Three strictly correlated electrons in a row of two model atoms

On a continuous line, the density ρ is a sum of normalized peaks, with weights 1.1 for exp(−|x|) and 1.9 for exp(−1.5|x − 5|). Pairs at distance d repel with w = 1/(d + 1). V is the least mean repulsion of any plan, a joint distribution of the three positions with density ρ.

Bounds on the repulsion are rounded outwards (lower ones down, upper ones up), but the terms of a sum to the nearest. Gaps come from the printed numbers.

Let N(x) be the mean number to the left of x. For falling, convex w, Seidl's plan is optimal (Colombo, De Pascale and Di Marino): draw t uniformly from (0, 1), and put the electrons where N(x) = t, t + 1 and t + 2. It keeps the count in every interval as steady as whole numbers allow. Here the electrons' territories meet at x = 1.64 and 4.97.

To bound its energy, cut t into K equal slices. Since w is convex, a pair's mean repulsion in a slice is at least w at its mean distance (Jensen), and at most the chord of w there, drawn across all distances that the positions' ranges allow (w at the least, if they are unbounded). For K = 5, with the chords from unrounded positions:
t | ranges of the positions | mean positions | repulsion ≥ | ≤
0 to 0.2 | −∞ to −1.01, 1.64 to 3.59, 4.97 to 5.12 | −2.01, 2.71, 5.04 | 0.1748 + 0.1242 + 0.3003 ≥ 0.599 | 0.749
0.2 to 0.4 | −1.01 to −0.32, 3.59 to 4.25, 5.12 to 5.31 | −0.63, 3.97, 5.21 | 0.1786 + 0.1462 + 0.4464 ≥ 0.771 | 0.791
0.4 to 0.6 | −0.32 to 0.09, 4.25 to 4.58, 5.31 to 5.58 | −0.10, 4.43, 5.44 | 0.1808 + 0.1529 + 0.4975 ≥ 0.831 | 0.845
0.6 to 0.8 | 0.09 to 0.60, 4.58 to 4.80, 5.58 to 6.04 | 0.33, 4.70, 5.79 | 0.1862 + 0.1548 + 0.4785 ≥ 0.819 | 0.835
0.8 to 1 | 0.60 to 1.64, 4.80 to 4.97, 6.04 to ∞ | 1.04, 4.89, 6.71 | 0.2062 + 0.1499 + 0.3546 ≥ 0.710 | 0.877

Averaging over the slices, with the last upper bound standing for V in gap/V:
K | V ≥ | V ≤ | gap/V | time
1 | 0.729 | 2.232 | 200% | <0.01 s
2 | 0.731 | 1.064 | 44% | <0.01 s
5 | 0.7460 | 0.8194 | 9.8% | 0.01 s
20 | 0.7513 | 0.7597 | 1.1% | 0.1 s
100 | 0.75205 | 0.75293 | 0.12% | 0.3 s
500 | 0.752132 | 0.752243 | 0.015% | 1 s

The dual certificate is the Kantorovich potential u, whose slope at x is the leftward force from the other electrons when one is at x. With u(−∞) = 0, uncertified and from unrounded positions:
x | ρ | N(x) | the others | u′ | u
−4 | 0.010 | 0.010 | 1.7, 5.0 | 0.032 | 0.250
−3 | 0.027 | 0.027 | 1.9, 5.0 | 0.041 | 0.287
−2 | 0.074 | 0.074 | 2.5, 5.0 | 0.049 | 0.332
−1 | 0.20 | 0.202 | 3.6, 5.1 | 0.052 | 0.383
0 | 0.55 | 0.551 | 4.5, 5.5 | 0.057 | 0.437
1 | 0.21 | 0.900 | 4.9, 6.5 | 0.065 | 0.497
2 | 0.090 | 1.036 | −2.7, 5.0 | 0.032 | 0.553
3 | 0.098 | 1.120 | −1.5, 5.1 | 0.074 | 0.602
4 | 0.33 | 1.302 | −0.6, 5.2 | 0.173 | 0.720
5 | 1.4 | 2.046 | −2.5, 2.1 | −0.080 | 0.896
6 | 0.32 | 2.787 | 0.6, 4.8 | −0.228 | 0.658
7 | 0.071 | 2.952 | 1.3, 4.9 | −0.128 | 0.484
8 | 0.016 | 2.989 | 1.6, 5.0 | −0.079 | 0.384

Moving the peaks, with their shapes fixed (K = 200):
centres | V ≥ | V ≤
0, 2.5 | 0.99421 | 0.99466
0, 3.75 | 0.84759 | 0.84798
0, 7.5 | 0.64497 | 0.64530
0, 10 | 0.58850 | 0.58884